How far apart must charges 1 and −1.2 be to hold a σ electron?

In atomic units and in the continuum, h = −∇²/2 − 1/r₁ + 1.2/r₂, with the centres fixed R apart. Bound R*, the infimum of the R at which h has a negative level with angular momentum 0 about the axis.

Bounds within the proof are rounded outwards (lower ones down, upper ones up), with P's coefficients rounded down. Gaps come from the printed bounds.

1. A positive supersolution. Put ξ = (r₁ + r₂)/R, η = (r₂ − r₁)/R, y = 1/(ξ + 1), x = (1 − η)/2 and ψ = yˢe^(βη)P(x). Then hψ/ψ is a positive multiple of GP/P − f, with
f = s(s − 1) − 2s²y − 0.2Rξ and GP = x(1 − x)(4βP′ − 4β²P − P″) + (1 − 2x)((2β − 2.2R)P − P′).
By Barta's inequality, P > 0 and GP ≥ P·sup f prove h ≥ 0 at this angular momentum. That carries over to all smaller R, since in units of R the operator R²h is linear in R, and purely kinetic at R = 0. x runs over [0, 1], where a polynomial is nonnegative if its coefficients' running sums are. Each P below has positive running sums.
At R = 1.1, s = 1.2 gives f = 0.46 − 2.88y − 0.22/y ≤ 0.46 − 2√(2.88·0.22) ≤ −1.13. With β = 0.7, P = 1 has GP + 1.13P = 0.11 + 0.08x + 1.96x², with running sums 0.11, 0.19, 2.15.
At R = 1.4, s = 1.2 gives f = 0.52 − 2.88y − 0.28/y ≤ 0.52 − 2√(2.88·0.28) ≤ −1.27. With β = 0.6, P = 1 − 0.61x has GP + 1.27P = 0.0081x + 1.4888x² − 0.8784x³, with running sums 0, 0.0081, 1.4969, 0.6185.
At R = 1.5, s = 1.3 gives f = 0.69 − 3.38y − 0.3/y ≤ 0.69 − 2√(3.38·0.3) ≤ −1.32. With β = 0.8, P = 1 − 0.38x − 0.25x² has GP + 1.32P = 0.0084x + 0.4518x² + 0.4172x³ − 0.64x⁴, with running sums 0, 0.0084, 0.4602, 0.8774, 0.2374.

2. A bound state at R = 1.9. Take e^(−0.48ξ)Y with Y = 1 + 1.6η + η² + 0.3η³. The volume element is (ξ² − η²)dξ dη. So for charges Z₁ and Z₂ and a decay rate w in ξ, ⟨h⟩ = 2⟨w²(ξ² − 1) + (1 − η²)Y′²/Y² − R(Z₁ + Z₂)ξ − R(Z₁ − Z₂)η⟩/(R²⟨ξ² − η²⟩), with separate averages over ξ and η. The weight e^(−0.96ξ) on ξ > 1 gives ⟨ξ⟩ = 49/24 and ⟨ξ²⟩ = 1513/288. Also
Y² = 1 + 3.2η + 4.56η² + 3.8η³ + 1.96η⁴ + 0.6η⁵ + 0.09η⁶ and (1 − η²)Y′² = 2.56 + 6.4η + 4.32η² − 2.8η³ − 6.07η⁴ − 3.6η⁵ − 0.81η⁶.
The weight Y² has mean 10237/3500 on |η| < 1, and gives ⟨η⟩ = 20080/30711, ⟨η²⟩ = 16121/30711 and ⟨(1 − η²)Y′²/Y²⟩ = 9346/10237. So
⟨h⟩ ≈ 2(0.48²·4.2535 + 0.91296 + 0.38·2.0417 − 4.18·0.65384)/(1.9²(5.2535 − 0.52493)), and ⟨h⟩ ≤ −0.0075. The continuum starts at 0, so there is a level.

Result: 1.5 ≤ R* ≤ 1.9. Relative to the upper bound, 1.9, the gaps are 42.1% (degree 0), 26.3% (degree 1) and 21.1% (degree 2).

Second case. Bound R*, the infimum of the R at which h has a negative level with angular momentum 1 about the axis.

1. A positive supersolution. Put ξ = (r₁ + r₂)/R, η = (r₂ − r₁)/R, y = 1/(ξ + 1), x = (1 − η)/2 and ψ = ρe^(iφ)·yˢe^(βη)P(x), with ρ and φ cylindrical. Then hψ/ψ is a positive multiple of GP/P − f, with
f = s(s − 3) − 2s(s − 1)y − 0.2Rξ and GP = x(1 − x)(4βP′ − 4β²P − P″) + (1 − 2x)((4β − 2.2R)P − 2P′).
At R = 5.9, s = 3.1 gives f = 1.49 − 13.02y − 1.18/y ≤ 1.49 − 2√(13.02·1.18) ≤ −6.34. With β = 1.7, P = 1 has GP + 6.34P = 0.16 + 0.8x + 11.56x², with running sums 0.16, 0.96, 12.52.
At R = 6.7, s = 3.2 gives f = 1.98 − 14.08y − 1.34/y ≤ 1.98 − 2√(14.08·1.34) ≤ −6.70. With β = 2.5, P = 1 + 0.98x has GP + 6.70P = 0.1208x − 0.0096x² + 24.5x³, with running sums 0, 0.1208, 0.1112, 24.6112.
At R = 6.9, s = 3.2 gives f = 2.02 − 14.08y − 1.38/y ≤ 2.02 − 2√(14.08·1.38) ≤ −6.79. With β = 2.1, P = 1 − 0.68x² − 0.05x³ has GP + 6.79P = 0.01 + 0.0092x² + 12.0379x³ − 10.5312x⁴ − 0.882x⁵, with running sums 0.01, 0.01, 0.0192, 12.0571, 1.5259, 0.6439.
At R = 7, s = 3.2 gives f = 2.04 − 14.08y − 1.4/y ≤ 2.04 − 2√(14.08·1.4) ≤ −6.83. With β = 2.6, P = 1 + 0.915x − 0.365x² − 0.832x³ − 0.195x⁴ has GP + 6.83P = 0.00045x + 0.00645x² − 0.00376x³ + 16.33723x⁴ − 11.06248x⁵ − 5.2728x⁶, with running sums 0, 0.00045, 0.0069, 0.00314, 16.34037, 5.27789, 0.00509.

2. A bound state at R = 7.9. Take ρe^(iφ)·e^(−1.15ξ)Y with Y = 1 + 3.3η + 5.6η² + 3.8η³. The prefactor is harmonic, so it only changes the weights. The weight (ξ² − 1)e^(−2.3ξ) on ξ > 1 gives ⟨ξ⟩ = 1519/759 and ⟨ξ²⟩ = 78217/17457. Also
Y² = 1 + 6.6η + 22.09η² + 44.56η³ + 56.44η⁴ + 42.56η⁵ + 14.44η⁶ and (1 − η²)Y′² = 10.89 + 73.92η + 189.79η² + 181.44η³ − 70.72η⁴ − 255.36η⁵ − 129.96η⁶.
The weight (1 − η²)Y² has mean 3283/450 on |η| < 1, and gives ⟨η⟩ ≈ 0.65484, ⟨η²⟩ ≈ 0.47688 and ⟨(1 − η²)Y′²/Y²⟩ ≈ 3.3443. So
⟨h⟩ ≈ 2(1.15²·3.4806 + 3.3443 + 1.58·2.0013 − 17.38·0.65484)/(7.9²(4.4806 − 0.47688)), and ⟨h⟩ ≤ −0.00217.

Result: 7 ≤ R* ≤ 7.9. Relative to the upper bound, 7.9, the gaps are 25.3% (degree 0), 15.2% (degree 1), 12.7% (degree 3) and 11.4% (degree 4).